Free energy of the seven-state Potts ferromagnet on the square lattice

The infinite square lattice has a site at each integer (x,y). Bonds join sites that differ by (1,0) or (0,1). Each site has one of the colours a, b, c, d, e, f, g, and δᵢⱼ is 1 for equal colours and 0 otherwise. The Boltzmann weight has a factor 3^δᵢⱼ for each bond. Bound κ = lim Z^(1/N), where Z sums these weights on a rectangle of N sites with free boundaries. The free energy per site is −kT ln κ.

Bounds are rounded outwards (lower ones down, upper ones up), and the gaps between them come from the printed numbers.

Let λₙ and μₙ be the growth factors of Z per row on an open strip and on a cylinder, with rows of n sites. Building Z column by column instead uses a matrix S that is symmetric, because the weights are mirror symmetric. It is also positive semidefinite, by Schur's product theorem, since the matrix of weights along a bond of a row is. Rayleigh's principle for S, with half of a strip as trial vector, gives κ^(n−m) ≥ λₙ/λₘ for any m < n, and tr Sⁿ gives κⁿ ≤ μₙ (Calkin–Wilf).

Each growth factor is the top eigenvalue of a transfer matrix T. Rows equivalent under spatial symmetry or any permutation of the states form one class. Entry (i, j) sums the weights of all rows of class j that can follow one of class i.

Strip of 1, on a alone: λ₁ = 9.
Strip of 2, on aa, ab: T = [45 66; 33 70], so λ₂ = (115 + √9337)/2 ≈ 105.81.
Cylinder of 2, joined both ways round, on aa, ab: T = [135 66; 99 70], so μ₂ = (205 + √30361)/2 ≈ 189.62.
Strip of 3, on aaa, aab, aba, abc: T = [297 612 102 390; 153 600 82 430; 153 492 118 430; 117 516 86 458] maps (56, 50, 47, 46) to (69966, 62202, 58494, 57462), so 62202/50 ≤ λ₃ ≤ 69966/56. Numerically, λ₃ ≈ 1246.5.
Cylinder of 3, on aaa, aab, abc: T = [891 918 390; 459 846 430; 351 774 458] maps (52, 39, 35) to (95784, 71912, 64468), so 64468/35 ≤ μ₃ ≤ 71912/39. Numerically, μ₃ ≈ 1842.8.

Each eigenvalue lies between a Rayleigh quotient and the largest ratio (Tv)ᵢ/vᵢ of a positive vector (Collatz–Wielandt), and what follows uses those enclosures unrounded, or the exact values. The table takes the best m, and gives the least gap so far in ln κ over the estimated entropy, Δ ≈ 1.5 per site.
n | m | κ ≥ | κ ≤ | gap/Δ | time
2 | 1 | 11.7571 | 13.7704 | 11% | 0.01 s
3 | 2 | 11.7803 | 12.2601 | 2.7% | 0.02 s
4 | 3 | 11.7840 | 11.9209 | 0.77% | 0.1 s
5 | 4 | 11.7847 | 11.8272 | 0.24% | 1 s
6 | 5 | 11.7848 | 11.7988 | 0.079% | 8 s

Altogether 2.4668 ≤ ln κ ≤ 2.4680. With all weights raised to the powers 1 ∓ 0.1, μ₆ gives κ ≤ 10.8936 and κ ≤ 12.9837. As ln κ is convex in that power, chords to κ ≥ 11.7848 bound its slope, the mean log weight per site: 0.78 ≤ ⟨ln w⟩ ≤ 0.97. So the entropy has 1.49 ≤ ln κ − ⟨ln w⟩ ≤ 1.69.